Consistent marginals for the XXZ chain in a transverse field

Each site n ∈ ℤ has a spin ½, with Pauli matrices Xₙ, Yₙ, Zₙ, and

H = Σₙ [YₙYₙ₊₁ + ZₙZₙ₊₁ + 0.25 XₙXₙ₊₁ − 0.75 Zₙ].

Bound the ground-state energy per site, e, by requiring a cluster's density matrix to look translation invariant.

Gaps and percentages come from the printed, rounded numbers, unless stated otherwise.

On sites 1…5, sharing each term equally among its copies gives

K = (1/4) (Y₁Y₂ + Y₂Y₃ + Y₃Y₄ + Y₄Y₅ + Z₁Z₂ + Z₂Z₃ + Z₃Z₄ + Z₄Z₅) + (1/16) (X₁X₂ + X₂X₃ + X₃X₄ + X₄X₅) − (3/20) (Z₁ + Z₂ + Z₃ + Z₄ + Z₅),

whose translates add up to H. The sectors of K begin at −1.634 for even parity of the number of steps down from all spins up and −1.368 for odd. So e ≥ −1.634 (bounds are verified and rounded outwards). Averaged over translations, the true state has the same reduced density matrix (marginal) on sites 1…4 and on 2…5, and minimizing ⟨K⟩ under that condition raises the bound to −1.470. To see what matters, each row below requires one more operator to have the same mean on all its copies in the cluster. Each was picked for its gain and simplicity, from up to 13 tried at that step.

operator | copies' means in the previous optimal density matrix | e ≥ | part of the full gain so far | lost if only this row is dropped (from unrounded values)
ZₙZₙ₊₁Zₙ₊₂ | −0.81, 0.31, −0.81 | −1.517 | 71% | 0.7%
XₙXₙ₊₁ | −0.64, −0.40, −0.40, −0.64 | −1.494 | 85% | 3%
Zₙ | 0.14, 0.11, 0.04, 0.11, 0.14 | −1.491 | 87% | 4%
YₙYₙ₊₁ | −0.719, −0.674, −0.674, −0.719 | −1.487 | 90% | 2%
ZₙXₙ₊₁Xₙ₊₂ | −0.179, −0.164, −0.212 | −1.484 | 91% | 2%

The multipliers of these conditions add terms that cancel between translates. Rounded, they give the certificate

K′ = 0.13 Y₁Y₂ + 0.39 Y₂Y₃ + 0.29 Y₃Y₄ + 0.19 Y₄Y₅ + 0.25 Z₁Z₂ + 0.25 Z₂Z₃ + 0.25 Z₃Z₄ + 0.25 Z₄Z₅ + 0.02 X₁X₂ + 0.105 X₂X₃ + 0.18 X₃X₄ − 0.055 X₄X₅ − 0.075 Z₁ − 0.19 Z₂ − 0.245 Z₃ − 0.25 Z₄ + 0.01 Z₅ − 0.035 Z₁Z₂Z₃ − 0.09 Z₂Z₃Z₄ + 0.125 Z₃Z₄Z₅ + 0.03 Z₁X₂X₃ + 0.095 Z₂X₃X₄ − 0.125 Z₃X₄X₅.

The sectors of K′ begin at −1.4845 for even parity and −1.482 for odd. So e ≥ −1.485. The last row's −1.484 uses the multipliers before rounding, and the full −1.470 uses all the conditions, in separate certificates.

Matrix-product states of bond dimension χ give e ≤ −1.352 (χ = 2), −1.405 (χ = 4), −1.412 (χ = 8) and −1.413 (χ = 16 to 32). The best product state found has −1.070, so the correlation energy is about 0.343. The table's three lower bounds impose no condition, equal means for the terms of H, and equal marginals. The gap from the third to −1.413 is given relative to the correlation energy.

cluster | states | no condition | terms of H | marginals | gap | time
1, 2 | 4 | −2.25 | −2.25 | −2.25 | 244% | 0.01 s
1, 2, 3 | 8 | −1.787 | −1.583 | −1.583 | 50% | 0.01 s
1…4 | 16 | −1.648 | −1.548 | −1.548 | 39% | 0.02 s
1…5 | 32 | −1.634 | −1.486 | −1.470 | 17% | 0.02 s
1…6 | 64 | −1.537 | −1.464 | −1.457 | 13% | 0.04 s
1…7 | 128 | −1.566 | −1.454 | −1.450 | 11% | 0.4 s

Hence −1.450 ≤ e ≤ −1.413. The lower bound comes from the marginals on sites 1…7, by a separate certificate that is not printed. On sites 1…7, operators outside H close 10% of the gap left at −1.454.

uncertified mean | optimum on 5 spins | on 7 | trial state
YₙYₙ₊₁ | −0.707 | −0.694 | −0.672
ZₙZₙ₊₁ | −0.548 | −0.534 | −0.558
XₙXₙ₊₁ | −0.501 | −0.479 | −0.451
Zₙ | 0.118 | 0.135 | 0.095
ZₙZₙ₊₁Zₙ₊₂ | −0.298 | −0.328 | −0.197
ZₙXₙ₊₁Xₙ₊₂ | −0.218 | −0.242 | −0.136

The optimum has entropy 0.96 bits on sites 1…5 but 1.30 on 1…4, a drop that no translation-invariant state can have. On 1…7 the drop is 0.99 bits.

With coefficient g on O = Zₙ, equal marginals within sites 1…6 and freshly optimized trial states with χ ≤ 16 give:

g | e ≥ | e ≤ | product state | gap | ⟨O⟩ at the optimum | in the trial state
−0.375 | −1.452 | −1.387 | −1.018 | 18% | 0.006 | 0.043
−0.75 | −1.457 | −1.413 | −1.070 | 13% | 0.071 | 0.095
−1.125 | −1.502 | −1.460 | −1.158 | 14% | 0.144 | 0.154
−1.5 | −1.563 | −1.529 | −1.281 | 14% | 0.206 | 0.220
−2.25 | −1.789 | −1.753 | −1.633 | 30% | 0.335 | 0.386